Raising a lower bound one Pauli string at a time: 10 electrons in 10 orbitals of vinylsilane with its C1–H5 bond stretched to 2.10 Å

Vinylsilane (C₂H₆Si, SMILES C=C[SiH3], with its heavy atoms numbered from the left), with its C1–H5 bond stretched from 1.08 to 2.10 Å. Bond lengths in Å: C1–C2 1.32; C2–Si 1.88; C1–H4 1.08. We keep 10 electrons in 10 delocalized RHF/6-31G orbitals, named by their main parts, and freeze the other 22. Filled in the mean field: 1 = σ(C1–C2) + σ(C1–H4), 2 = σ(C1–H4) − σ(C2–Si), 3 = σ(C1–C2) − σ(C1–H4) − σ(C2–Si), 4 = π(C1–C2), 5 = σ(C1–H5). Empty: 6 = σ*(C1–H5), 7 = π*(C1–C2), 8 = σ*(C2–Si), 9 = σ*(C1–H4), 10 = σ*(C1–C2).

We keep only the states in which each of the orbital pairs (1, 10), (2, 9), (3, 8), (4, 7) and (5, 6) holds one up and one down electron. Each electron is then a qubit, which is 0 in the first orbital of its pair and 1 in the second. Qubits 1, 2, 3, 4 and 5 are the pairs' up electrons, and 6, 7, 8, 9 and 10 their down electrons. Leaving out states can only raise the energy, so a lower bound for these qubits is not one for the whole active space. In Pauli strings, with rounded coefficients in millihartree and without its constant or any very small terms, H is defined as the average of this sum and its image under the exchange of qubits 1 ↔ 6, 2 ↔ 7, 3 ↔ 8, 4 ↔ 9 and 5 ↔ 10:
25 X1 − 1397 Z1 + 4 X2 − 939 Z2 − 27 X3 − 550 Z3 + 42 X4 − 323 Z4 + 28 X5 − 221 Z5 + 63 X1X2 − 13 X1Z2 + 11 Y1Y2 − 8 Z1X2 − 30 Z1Z2 + 44 X1X3 + 16 X1Z3 − 3 Y1Y3 + 7 Z1X3 + 88 X1X4 + 3 X1Z4 − 18 Y1Y4 + 7 Z1X4 − 13 Z1Z4 + 37 X1X5 − 13 X1Z5 − 13 Z1X5 + 90 X1X6 + 17 X1Z6 + 13 Z1Z6 + 42 X1X7 − 45 X1Z7 − 3 Z1X7 − 3 Z1Z7 + 25 X1X8 + 19 X1Z8 + 13 Z1X8 − 2 Z1Z8 + 153 X1X9 + 24 Z1X9 + 10 Z1Z9 − 55 X2X3 + 22 X2Z3 − 25 Y2Y3 + 4 Z2X3 − 46 Z2Z3 + 51 X2X4 − 2 X2Z4 − 41 Z2X4 + 2 Z2Z4 + 52 X2X5 − 13 X2Z5 − 13 Z2X5 + 89 X2X7 + 12 X2Z7 + 24 Z2Z7 + 27 X2X8 + 14 X2Z8 + 4 Z2X8 − 10 Z2Z8 + 75 X2X9 − 8 X2Z9 − 55 Z2X9 + 33 X3X4 + 7 X3Z4 + 25 Z3X4 − 6 Z3Z4 − 35 X3X5 + 10 X3Z5 − 4 Y3Y5 + 29 Z3X5 − 10 Z3Z5 + 59 X3X8 − 31 X3Z8 + 21 Z3Z8 + 47 X3X9 + 11 X3Z9 + 27 Z3X9 − 3 Z3Z9 + 53 X4X5 − 10 X4Z5 − 9 Z4X5 + 3 Z4Z5 + 140 X4X9 − 3 X4Z9 + 6 Z4Z9 + 49 X1X10 − 10 X1Z10 − 4 Z1X10 + 5 Z1Z10 + 48 X2X10 − 17 X2Z10 − 16 Z2X10 + 3 Z2Z10 − 20 X3X10 + 3 X3Z10 + 35 Z3X10 − 6 Z3Z10 + 71 X4X10 − 16 X4Z10 − 12 Z4X10 + 4 Z4Z10 + 150 X5X10 − 27 X5Z10 + 8 Z5Z10

E₀ is the lowest eigenvalue of this H. Its energy is linear in the moments, the expectation values of Pauli strings. As H is real, we can take the state to be real, so that strings with an odd number of Y's have moment zero. We also average the state over the exchange, so that a string and its image have the same moment. Minimizing ⟨H⟩ over all values of the moments that meet a chosen set of necessary conditions is a semidefinite program, and gives a lower bound (the moment or sum-of-squares hierarchy, or bootstrap).

The conditions that we impose are:
- Box bounds: every moment is within ±1.
- The square O†O has ⟨O†O⟩ ≥ 0 for every real combination O of the operators in a chosen basis, so that their moment matrix ⟨A†B⟩ is positive semidefinite. The basis can hold 1 and any string on one or two qubits, times i if it has an odd number of Y's. Products follow from X² = Y² = Z² = 1, XY = iZ, YZ = iX and ZX = iY. A moment enters the program when it first appears in H or in a condition, so a larger basis can bring new unknowns. So we test a candidate on the known part of its matrix, leaving out the operators whose products with it are new moments.

This H is small enough to diagonalize, so we do that first. To make a trial state, we take the main kets of the exact lowest state, and optimize and round their amplitudes. This trial state, which we don't normalize, gives an upper bound. Its kets give the qubits in order, with Z = 1 on 0 and Z = −1 on 1.
ψ = 100|0000000000⟩ − 30|0000100001⟩ − 19|0001000010⟩ + 6|0001100011⟩ − 4|0001010000⟩ − 4|0100001000⟩ − 4|0010000100⟩ − 4|1000000010⟩ − 4|0000100010⟩ − 4|0001000001⟩ − 3|1000010000⟩ + 2|0010100000⟩ − 2|0001001000⟩ − 2|0001000100⟩ − 2|0100000010⟩ − 2|0010000010⟩ + 2|0000000101⟩ − |1010000000⟩ + |0110000000⟩ − |1001000000⟩ − |0010001000⟩ − |0100000100⟩ − |0000010100⟩ + |0000001100⟩ − |0000010010⟩ + |1001010010⟩ + |0101001010⟩ + |1000110001⟩ + |0001110001⟩ + |0100101001⟩ + |0010100101⟩ + |1000100011⟩
Its energy is U ≈ −3554.175, and its correlation energy, counted from its first ket, is 94. By the gap we mean U minus the lower bound, and by a gain or loss a rise or fall of the lower bound. We also use E₀ to judge our progress and decide when to stop.

We start with these operators in the basis:
Basis: 1, X1, iY1, Z1, X2, iY2, Z2, X3, iY3, Z3, X4, iY4, Z4, X5, iY5, Z5, X6, iY6, Z6, X7, iY7, Z7, X8, iY8, Z8, X9, iY9, Z9, X10, iY10, Z10
The bound is then −3569.87.

At each step we look for single operators or small groups that would rule out the current minimizer, and shortlist them, mainly by cheap estimates that use ψ. We try each candidate by solving again, and keep the one that raises the bound most per operator. Those that we show or work through are picked afterwards: the winner, and a sample that favours large gains and violations. Choices are made before rounding, and ties or very near ties are broken arbitrarily. Gains, losses and computed bounds follow from the rounded gaps, so a very small gain or loss shows as zero. Moments, matrix entries, weights and other diagnostics are each rounded from unrounded values, so they can disagree in the last digits, or show as zero when small. Numbers are computed in floating point unless they are called proved. Proved bounds are rounded outwards, and the windows between them come from the printed numbers, as do percentages. By the minimizer we mean the optimal moments, taken near their analytic centre if they aren't unique.

The dual solution is a certificate: it writes ⟨H⟩ as the bound plus nonnegative terms, such as weighted squares. A term's slack is its value in ψ, so the slacks add up to the gap and show where the bound, or ψ, falls short. In a tight certificate, an operator's square can therefore have a large weight only if the operator nearly annihilates ψ. A certificate's split into squares isn't unique, so squares that we quote in different places can come from different splits.

Step 1. The gap is 15.69. We try 30 candidates, and show 8.
(a) The minimizer has ⟨Z5Z10⟩ = 0.26 (0.99 in ψ), ⟨Z5⟩ = 0.79, ⟨X5X10⟩ = −0.60 and ⟨Y5Y10⟩ = 0.60. For O = Z5 + Z10 + 0.9 iX5Y10 − 1.2,
⟨O†O⟩ = 4.25 + 2⟨Z5Z10⟩ − 1.8⟨Y5Y10⟩ − 4.8⟨Z5⟩ + 1.8⟨X5X10⟩ = 4.25 + 0.52 − 1.08 − 3.79 − 1.08 = −1.18, against 0.27 in ψ.
Adding iX5Y10 would bring in 8 new moments. It gains 5.73.
(b) The minimizer has ⟨Z4Z5⟩ = 0.98 (0.77 in ψ). For O = Z5 − 0.9 Z4 + 0.5 iY5X10,
⟨O†O⟩ = 2.06 − 1.8⟨Z4Z5⟩ + ⟨X5X10⟩ = 2.06 − 1.76 − 0.60 = −0.30, against 0.13 in ψ.
Adding iY5X10 would bring in 8 new moments. It gains 5.73.
Gains from other candidates: iY4Z6 → 1.48; Z4Z6 → 1.27; X4X9 → 2.44; X5Z10 → 5.63; Z5X10 → 5.63; iZ5Y10 → 5.58.
We keep iX5Y10. The new certificate has iX5Y10 in the square of X10 + 0.83 iY10 + 0.59 X5 − 0.29 iX5Y10 + …, with weight 81.

In tables, O combines the new operators, and perhaps some already in the basis, so that its square has a negative average at the minimizer.

Step 2. The gap is 9.96. We try 30 candidates, and show 9.
Terms with most slack, taking at most one from each block: the square of X1 + X6 + 0.91 X7 + 0.9 X2 + … with weight 63 has 2.9.
The off-diagonal moments that lower the minimizer's energy most, relative to ψ, are ⟨X4X9⟩ = −0.396 (−0.363 in ψ; coefficient 140 in ⟨H⟩, counting every term with this moment), ⟨X4X10⟩ = −0.12 (−0.07 in ψ; coefficient 71 in ⟨H⟩) and ⟨X3X8⟩ = −0.12 (−0.08 in ψ; coefficient 59 in ⟨H⟩).
The minimizer has ⟨Z4Z9⟩ = 0.64 (0.99 in ψ), ⟨Z4⟩ = 0.91, ⟨X4X9⟩ = −0.40 and ⟨Y4Y9⟩ = 0.40. For O = Z4 + Z9 + 0.7 iY4X9 − 1.6,
⟨O†O⟩ = 5.05 + 2⟨Z4Z9⟩ + 1.4⟨X4X9⟩ − 6.4⟨Z4⟩ − 1.4⟨Y4Y9⟩ = 5.05 + 1.28 − 0.56 − 5.82 − 0.56 = −0.61, against 0.092 in ψ.
Adding iY4X9 would bring in 9 new moments. It gains 2.44.
Other candidates:
add | O | ⟨O†O⟩ | in ψ | gain
iZ1Y4 | X4 + 0.9 iZ1Y4 + 0.4 X9 | −0.056 | 0.026 | 1.05
Z3X9, iZ3Y9 | X9 + iY9 − Z3X9 − iZ3Y9 | −0.24 | 0.006 | 0.37
iY4Z6 | iY4 − 0.6 iY4Z6 + 0.5 X4 + 0.2 X9 | −0.017 | 0.015 | 1.27
X4X9 | Z4 + Z9 − 0.7 X4X9 − 1.9 | −0.56 | 0.090 | 2.29
iX4Y9 | Z4 + Z9 + 0.7 iX4Y9 − 1.6 | −0.58 | 0.092 | 2.44
X4Z9 | X4 + 0.6 iY4 − 0.6 X4Z9 − 0.4 iY9 | −0.21 | 0.024 | 2.88
iY4Z9 | iY4 + 0.6 X4 − 0.6 iY4Z9 + 0.4 X9 | −0.21 | 0.024 | 2.91
Z4X9 | X9 + 0.6 iY9 − 0.6 Z4X9 − 0.4 iY4 | −0.21 | 0.024 | 2.89
We keep iY4Z9.

Step 3. The gap is 7.05. We try 29 candidates, and show 11.
Terms with most slack: the square of X6 + X1 + 0.91 X7 + 0.9 X2 + … with weight 73 has 2.5.
(a) The minimizer has ⟨Z2Z7⟩ = 0.969 (0.998 in ψ), ⟨Z2⟩ = 0.9921, ⟨X2X7⟩ = −0.10 and ⟨Y2Y7⟩ = 0.10. For O = iY2 + 0.5 X2 − 0.5 iY2Z7 + 0.1 X7,
⟨O†O⟩ = 1.51 − 2⟨Z2⟩ + 0.5⟨Z2Z7⟩ + 0.1⟨X2X7⟩ − 0.1⟨Y2Y7⟩ = 1.5100 − 1.9842 + 0.4845 − 0.0100 − 0.0100 = −0.0097, against 0.0016 in ψ.
Adding iY2Z7 would bring in 10 new moments. It gains 0.73.
(b) The minimizer has ⟨Z1Z2⟩ = 0.9998 (0.991 in ψ) and ⟨Y2Y7⟩ = 0.102. For O = Z6 − Z7 − 0.1 iY2X7,
⟨O†O⟩ = 2.01 − 2⟨Z1Z2⟩ − 0.2⟨Y2Y7⟩ = 2.0100 − 1.9996 − 0.0204 = −0.0100, against 0.013 in ψ.
Adding iY2X7 would bring in 10 new moments. It gains 0.71.
Gains from other candidates: Z2Z6 → 0.35; X2X7 → 0.50; X2Z7 → 0.71; Z2X7 → 0.71; iZ2Y7 → 0.73; Z2Z8 → 0.45; Z3Z8 → 0.27; X4Z9 → 0.19; iZ4Y9 → 0.05.
We keep iY2Z7. The new certificate has iY2Z7 in the square of X7 + 0.92 iY7 + 0.82 iY2 − 0.16 iY2Z7 + …, with weight 170.

Step 4. The gap is 6.32. We try 29 candidates, and show 9.
(a) The minimizer has ⟨Z2Z4⟩ = 0.956 (0.92 in ψ) and ⟨Y4Y9⟩ = 0.370. For O = Z4 − 0.9 Z2 + 0.4 iX4Y9,
⟨O†O⟩ = 1.97 − 1.8⟨Z2Z4⟩ − 0.8⟨Y4Y9⟩ = 1.970 − 1.721 − 0.296 = −0.047, against 0.023 in ψ.
Adding iX4Y9 would bring in 10 new moments. It gains 0.09.
(b) The minimizer has ⟨Z1Z3⟩ = 0.9996 (0.990 in ψ) and ⟨Y3Y8⟩ = 0.113 (0.07 in ψ; coefficient 0 in ⟨H⟩). For O = Z1 − Z3 − 0.1 iX3Y8,
⟨O†O⟩ = 2.01 − 2⟨Z1Z3⟩ − 0.2⟨Y3Y8⟩ = 2.0100 − 1.9992 − 0.0226 = −0.0118, against 0.015 in ψ.
Adding iX3Y8 would bring in 11 new moments. It gains 0.58.
Gains from other candidates: iY2Z3 → 0.44; Z2X3 → 0.39; iZ2Y8 and iZ3Y8 → 0.50; iY3Z7 and iY3Z8 → 0.50; iY3X8 → 0.58; iY4X9 → 0.09; iZ7Y9 → 0.09.
We keep iX3Y8.

Step 5. The gap is 5.74. We try 29 candidates, and show 9.
Off the diagonal, the energy is lowered most by ⟨X4X10⟩ = −0.103 (−0.075 in ψ; coefficient 71 in ⟨H⟩), ⟨X5Z10⟩ = 0.05 (0.00 in ψ; coefficient −27 in ⟨H⟩) and ⟨X3X8⟩ = −0.095 (−0.076 in ψ; coefficient 59 in ⟨H⟩).
add | O | ⟨O†O⟩ | in ψ | gain
iZ1Y2 | X2 + iZ1Y2 + 0.1 X7 + 0.04 X9 | −0.0049 | 0.012 | 0.23
iZ1Y6, iZ2Y6 | iZ1Y6 − 0.8 iY6 − 0.8 iZ2Y6 − 0.6 X6 − 0.1 X1 | −0.010 | 0.015 | 0.24
iX1Y9 | Z1 − 0.7 Z4 + 0.55 Z9 + 0.1 iX1Y9 − 0.9 | −0.012 | 0.019 | 0.30
iX4Y6 | Z4 − Z9 − 0.9 Z1 + 0.9 Z6 + 0.1 iX4Y6 | −0.018 | 0.041 | 0.22
iY4X6 | Z6 − 0.7 Z9 + 0.55 Z4 + 0.1 iY4X6 − 0.9 | −0.012 | 0.019 | 0.29
iX4Y9 | Z4 − 0.9 Z2 + 0.4 iX4Y9 | −0.045 | 0.023 | 0.04
iY4X9 | Z9 − 0.9 Z7 + 0.4 iY4X9 | −0.045 | 0.023 | 0.04
iZ6Y7 | X7 + iZ6Y7 − 0.1 iY2Z7 + 0.04 X4 | −0.0052 | 0.012 | 0.24
iZ7Y9 | X9 + 0.9 iZ7Y9 − 0.4 iY4Z9 | −0.045 | 0.023 | 0.05
We keep iX1Y9.

Step 6. The gap is 5.44. We try 29 candidates, and show 8.
add | O | ⟨O†O⟩ | in ψ | gain
iY2Z3 | X2 + 0.55 iY2Z3 + 0.45 iY2 + 0.1 X7 + 0.04 X9 + 0.03 X8 | −0.0015 | 0.0039 | 0.23
iY7Z8 | X7 + 0.55 iY7Z8 + 0.45 iY7 − 0.1 iY2Z7 + 0.04 X4 + 0.03 X3 | −0.0020 | 0.0039 | 0.24
iZ2Y3 | X3 + 0.6 iZ2Y3 + 0.4 iY3 + 0.1 X8 + 0.04 X9 − 0.03 X5 | −0.0024 | 0.0050 | 0.24
iY4Z7 | iY4Z9 − 0.9 iY4Z7 − 0.4 X9 | −0.035 | 0.023 | 0.02
iX4Y9 | Z4 − 0.9 Z2 + 0.4 iX4Y9 | −0.035 | 0.023 | 0.03
iY4X9 | Z9 − 0.9 Z7 + 0.4 iY4X9 | −0.035 | 0.023 | 0.03
X6Z7 | iY6 + 0.56 X6Z7 + 0.44 X6 − 0.08 iY4 − 0.06 iY1 | −0.0027 | 0.0031 | 0.16
iZ7Y9 | X9 + 0.9 iZ7Y9 − 0.4 iY4Z9 | −0.035 | 0.023 | 0.03
We keep iY7Z8. The new certificate has iY7Z8 in the square of X7 + 0.94 iY7 + 0.12 iY8 + 0.06 iY7Z8 + …, with weight 365.

Step 7. The gap is 5.20. We try 29 candidates, and show 6.
Terms with most slack: the square of X7 + 0.88 iY7 + 0.67 X6 + 0.67 X1 + … with weight 154 has 2.2.
add | O | ⟨O†O⟩ | in ψ | gain
iX1Y6 | Z1 − 0.5 Z2 + 0.4 Z6 + 0.1 iX1Y6 + 0.1 iX1Y9 − 0.9 | −0.0049 | 0.0048 | 0.21
X1Z6 | X1 + 0.63 iY1 − 0.38 X1Z6 − 0.06 iY6 − 0.05 iY9 | −0.0016 | 0.0013 | 0.06
iY4X10 | Z5 − Z10 − 0.9 Z4 + 0.9 Z9 − 0.2 iY4X10 | −0.022 | 0.042 | 0.19
iY4Z10 | X10 + 0.83 iY10 + 0.55 X5 − 0.1 iY4Z10 − 0.05 Z10 − 0.03 X8 | −0.00075 | 0.0047 | 0.27
Z4Z10 | Z4 + Z10 − Z4Z10 − 1 | −0.061 | 0.074 | 0.01
Z5Z9 | Z5 + Z9 − Z5Z9 − 1 | −0.061 | 0.074 | 0.02
We keep iY4Z10.

With 7 operators added, the bound is −3559.11 and the gap is 4.93. We stop here, because little is left to gain in this way.

The sum-of-squares certificate for the conditions that we chose, rounded to rational numbers and verified in exact arithmetic, proves E₀ ≥ −3559.11. These are some of its main squares:
weight | operator | slack
397 | X7 + 0.93 iY7 + 0.11 iY2 + 0.11 X2 + … | 1.12
338 | X1 + 0.99 iY1 + 0.13 X6 + 0.12 X9 + … | 0.66
329 | X6 + iY6 + 0.09 X4 − 0.07 iY1 + … | 0.54
199 | X8 + 0.99 iY8 − 0.21 Z8 + 0.25 + … | 0.47
148 | X9 + 0.82 iY9 + 0.44 X4 + 0.31 iY4 + … | 0.51
114 | X10 + 0.8 iY10 + 0.59 X5 + 0.2 + … | 0.78
To see why X7 and iY7 go together, note that X7|0000000000⟩ = −iY7|0000000000⟩. So this ket of ψ is annihilated by X7 + iY7. Its square averages to 0.008 in ψ, against 1.0 for X7 alone.
Note that X1|0000000000⟩ = −iY1|0000000000⟩. So this ket of ψ is annihilated by X1 + iY1. Its square averages to 0.010 in ψ, against 1.0 for X1 alone.
Note that X6|0000000000⟩ = −iY6|0000000000⟩. So this ket of ψ is annihilated by X6 + iY6. Its square averages to 0.010 in ψ, against 1.0 for X6 alone.

With the trial state, we have proved −3559.11 ≤ E₀ ≤ −3554.17, a window of 4.94, or 5.3% of ψ's correlation energy. Our earlier diagonalization gave E₀ ≈ −3557.95, so the lower bound is off by 1.16 and the upper by 3.78.